Enclosing the natural occupation numbers of AlS⁺

AlS⁺ has a bond of 2.01 Å, with z pointing from Al to S. Ĥ is the Coulomb Hamiltonian of 8 electrons (20 more are frozen) in 9 orbitals: 7σ² 8σ² 3π⁴ of Hartree–Fock (RHF) in cc-pVTZ, and the span of their 5 most occupied MP2 natural virtuals. Its rounded integrals define a finite-basis problem, not the continuum one. Energies are in mEh, with totals counted from E(RHF) = −639.129 Eh. The Fock levels are 7σ −1123 (85% on S), 8σ −680 (53% on Al), 3π −595 (87% on S), 9σ −244, 4π 6 and 1δ 383. Percentages are uncertified weights of orbitals on atoms and, below, of vectors in excitations i → a of the RHF determinant (only the largest are listed).

ψ is the lowest of 1380 ¹A₁ states (in C₂v), and n₁ ≥ … ≥ n₉ are the eigenvalues of its spin-summed one-electron density matrix. Given sharp floors L under its energy and β under the next level, bound them from the energies E and occupations of trial states φ: configuration interaction truncated by excitation rank. Bounds are rounded outwards. Widths are taken from the printed bounds; other table entries, intermediate steps and diagnostics use unrounded values.

As an exception, sums of occupations come from their rounded bounds. The margin (±) from Weyl's inequality is rounded up.

The second ¹A₁ level (92% 3π² → 9σ²), rounded down, is β = 108. A verified Cholesky factorization of Ĥ − β plus a rank-one term proves that only ψ lies below it (this step needs the whole matrix, and is not timed below). A converged Temple bound gives L ≈ −117.55849. By Eckart, the angle between φ and ψ has sin²θ ≤ (E − L)/(β − L). Half of any orbital's occupation is a probability, sin²α, and no measurement separates two states by more than their angle, so α moves by at most θ. By min–max this holds for each n_k.

CISDT lies 7.6066 above L, so θ ≤ arcsin √(7.6066/225.558) ≈ 0.1847. Its n₅ = 0.0781 has α = 0.1989, so ψ's lies between 2 sin²(0.1989 − θ) and 2 sin²(0.1989 + θ), in [0.0004, 0.2802]. Its n₄ = 1.9104 has α = 1.3575, so ψ's lies between 2 sin²(1.3575 − θ) and 2 sin²(1.3575 + θ), in [1.699, 1.999]. Weyl's inequality with the trace distance gives only n₅ = 0.0781 ± 0.368, which does not even prove it positive. The last column divides by the uncertified true n₅ = 0.100.
φ | dimension | ms to find φ | E − L | θ ≤ | true θ (uncertified) | n₄ of φ | of ψ | n₅ of φ | of ψ | width/n₅
RHF | 1 | <0.1 | 118 | 0.807 | 0.34 | 2 | [0.957, 2] | 0 | [0, 1.043] | 10
CISD | 68 | 0.5 | 9.80 | 0.211 | 0.082 | 1.9152 | [1.671, 2] | 0.0737 | [0, 0.308] | 3.1
CISDT | 280 | 3 | 7.61 | 0.185 | 0.072 | 1.9104 | [1.699, 1.999] | 0.0781 | [0.0004, 0.2802] | 2.8
CISDTQ | 723 | 35 | 0.411 | 0.0428 | 0.014 | 1.8897 | [1.847, 1.926] | 0.0986 | [0.064, 0.139] | 0.75
CISDTQ5 | 1125 | 120 | 0.106 | 0.0218 | 0.0065 | 1.8886 | [1.867, 1.908] | 0.0996 | [0.081, 0.120] | 0.39
CISDTQ56 | 1334 | 220 | 0.000603 | 0.00164 | 0.00037 | 1.8881 | [1.8866, 1.8897] | 0.1002 | [0.0987, 0.1016] | 0.029

With CISDTQ56's θ ≤ 0.00164:
occupation | φ's natural orbital | in φ | α | in ψ
n₁ | 99% 7σ | 1.9938 | 1.5153 | [1.99346, 1.99420]
n₂, n₃ | 100% 3π | 1.9445 | 1.4034 | [1.9433, 1.9456]
n₄ | 99% 8σ | 1.8881 | 1.3320 | [1.8866, 1.8897]
n₅ | 100% 9σ | 0.1002 | 0.2257 | [0.0987, 0.1016]
n₆, n₇ | 100% 4π | 0.0461 | 0.1524 | [0.0451, 0.0471]
n₈, n₉ | 100% 1δ | 0.0184 | 0.0960 | [0.0177, 0.0190]

The weak occupations, from n₅ on, add up to [0.2243, 0.2338], while 8 less the others gives [0.2249, 0.2334]. Between 0.02 and 1.98, a common rule for choosing active orbitals, lie n₂ to n₇, and provably no others. Lowering L by 0.1 would widen n₅ to [0.082, 0.120], by 1 to [0.050, 0.166] and by 10 to [0.0006, 0.3525].

Varying Al–S, with new orbitals, CISDTQ56 gives:
Al–S | E − L | β − L | θ ≤ | n₄ of φ | of ψ | n₅ of φ | of ψ
1.70 Å | 0.000415 | 283 | 0.00122 | 1.9128 (8σ) | [1.9117, 1.9138] | 0.0700 (9σ) | [0.0691, 0.0709]
2.01 Å | 0.000603 | 226 | 0.00164 | 1.8881 (8σ) | [1.8866, 1.8897] | 0.1002 (9σ) | [0.0987, 0.1016]
2.40 Å | 0.000561 | 94 | 0.00245 | 1.9059 (8σ) | [1.9037, 1.9080] | 0.1129 (9σ) | [0.1106, 0.1152]

So n₅ rises at each step from 1.70 Å to 2.40 Å.